The vertical singlet–triplet gap of chloranil, by partitioning

Chloranil, C₆Cl₄O₂, has the SMILES O=C1C(Cl)=C(Cl)C(=O)C(Cl)=C1Cl, whose order numbers its heavy atoms. It is held planar, with these (y, z) in Å and their images under y → −y and z → −z: O1 (2.67, 0), C2 (1.45, 0), C3 (0.67, 1.28), Cl4 (1.60, 2.70). Ĥ is the Coulomb Hamiltonian of 10 of its 16 valence π electrons (110 electrons in all are frozen) in 9 orbitals: π₄² π₅² π₆² π₇² π₈² of Hartree–Fock (RHF) in 6-31G, and the 4 virtual π combinations closest to the STO-3G space. Its rounded integrals define a finite-basis problem, not the continuum one. Energies are in mEh, with totals counted from E(RHF) = −2214.513 Eh. The Fock levels are π₄ −540 (16% each on O1 and O8), π₅ −525, π₆ −514, π₇ −417 (11% each on O1 and O8), π₈ −402, π₉ 8 (17% each on O1 and O8), π₁₀ 155, π₁₁ 194 (30% each on C2 and C7) and π₁₂ 340 (17% each on C2 and C7). Percentages are uncertified weights of orbitals on atoms and, below, of vectors in excitations i → a of the RHF determinant (only the largest are listed). The active orbitals are then relaxed to minimize the mean energy of the two states below (CASSCF), and keep their names.

Bound G = E(triplet) − E(singlet) between the lowest states of each spin in these orbitals (labels in D₂h), from growing sets of perturbatively selected configurations. Bounds are rounded outwards. Widths are taken from the printed bounds; other table entries, intermediate steps and diagnostics use unrounded values.

As an exception, the bounds on G come from the printed bounds on the two energies. The Ritz bound U is rounded up.

Each set starts from the heaviest configuration in its spin's lowest state, as found by an untimed diagonalization. The kept configurations give a Ritz bound U, with residual r. Replacing Ĥ's block among the others by anything smaller gives a lower bound, as a small Schur complement. Two choices are a flat floor q, and a scaled diagonal U + κ(D − U), with D each configuration's mean energy. The best q and κ are found from that whole block, and proved by Cholesky factorizations. For small r, the scaled bound is usually about U − e₂/κ, where e₂ = Σr²/(D − U) is the second-order correction.

The singlet (1374 ¹Ag states) starts from RHF's occupations. Its largest second-order terms are 6.48 (π₇ π₈ → π₉ π₁₀), 4.96 (π₇² → π₉²) and 3.70 (π₈² → π₁₀²). With a residual norm of 164.75 and q = 237, the flat bound is 118.70 − √(118.30² + 164.75²) ≈ −84.2.
kept | ms | U | ‖r‖ | q | flat bound | e₂ | κ | scaled bound | state that limits κ
1 | 800 | 0.4 | 165 | 237 | −84.2 | 36.2 | 0.44 | −67.0 | 24% π₇² → π₉²
6 | 990 | −19.5 | 130 | 267 | −70.8 | 17.7 | 0.57 | −49.8 | 8.1% π₆² → π₉²
25 | 780 | −33.4 | 77.1 | 280 | −54.0 | 5.06 | 0.59 | −42.4 | 14% π₄ π₆ π₈ → π₉² π₁₀
90 | 780 | −38.0 | 32.6 | 297 | −41.8 | 0.638 | 0.61 | −39.2 | 5.5% π₄ π₅ π₈ → π₉ π₁₀²
251 | 760 | −38.64 | 14.1 | 673 | −38.94 | 0.106 | 0.64 | −38.82 | 3.4% π₅² π₇ → π₁₀² π₁₁
620 | 1600 | −38.752 | 3.09 | 972 | −38.764 | 0.00388 | 0.71 | −38.759 | 3.7% π₅ π₆ π₈² → π₉ π₁₀ π₁₁²
With 251 kept, the scaled bound is 0.064 under the uncertified −38.756, and the flat one 0.18. Plain U − e₂ is no bound: with 1 kept it gives −35.8, above that −38.756.

The triplet (1898 ³B₂u states) starts from π₇ → π₉. Its largest second-order terms are 34.3 (π₈ → π₁₀), 17.4 (π₄ → π₉) and 4.92 (π₄ π₇ → π₉ π₁₁). With a residual norm of 166.44 and q = 202, the flat bound is 179.88 − √(22.12² + 166.44²) ≈ 11.9.
kept | ms | U | ‖r‖ | q | flat bound | e₂ | κ | scaled bound | state that limits κ
1 | 2300 | 157.8 | 166 | 202 | 11.9 | 84.3 | 0.27 | 46.5 | 64% π₈ → π₁₀
7 | 1800 | 112.7 | 134 | 390 | 57.6 | 25.1 | 0.50 | 67.9 | 30% π₆ π₇ → π₉²
29 | 1900 | 95.1 | 86.0 | 439 | 73.8 | 6.63 | 0.55 | 82.9 | 36% π₅ π₇ → π₉ π₁₀
113 | 1800 | 89.8 | 50.2 | 467 | 82.5 | 2.02 | 0.60 | 86.2 | 6.9% π₆ π₈ → π₉ π₁₀
333 | 2000 | 87.79 | 18.1 | 884 | 87.35 | 0.190 | 0.64 | 87.47 | 7.4% π₅ π₆ π₇ π₈ → π₉ π₁₀² π₁₁
856 | 3800 | 87.595 | 5.12 | 912 | 87.559 | 0.0124 | 0.72 | 87.575 | 5.6% π₄ π₅² π₇ π₈ → π₉² π₁₀ π₁₂²
With 333 kept, the scaled bound is 0.11 under the uncertified 87.581, and the flat one 0.23. Plain U − e₂ is no bound: with 29 kept it gives 88.47, above that 87.581. Ignoring the signs outside the kept 333, as Gershgorin's discs do, would cut κ from 0.64 to −0.14.

Factorizations show that no other symmetry of either spin in this space falls below its bound. Row by row, with the better lower bound, G lies in [46.1, 224.8], [87.4, 162.5], [116.3, 137.5], [124.2, 129.0], [126.11, 126.61] and [126.327, 126.354]. The last is [3.4375, 3.4383] eV, with a width of 0.021% of the uncertified |G| = 126.3 mEh. In this space the singlet is lower, as row 1 is the first to show.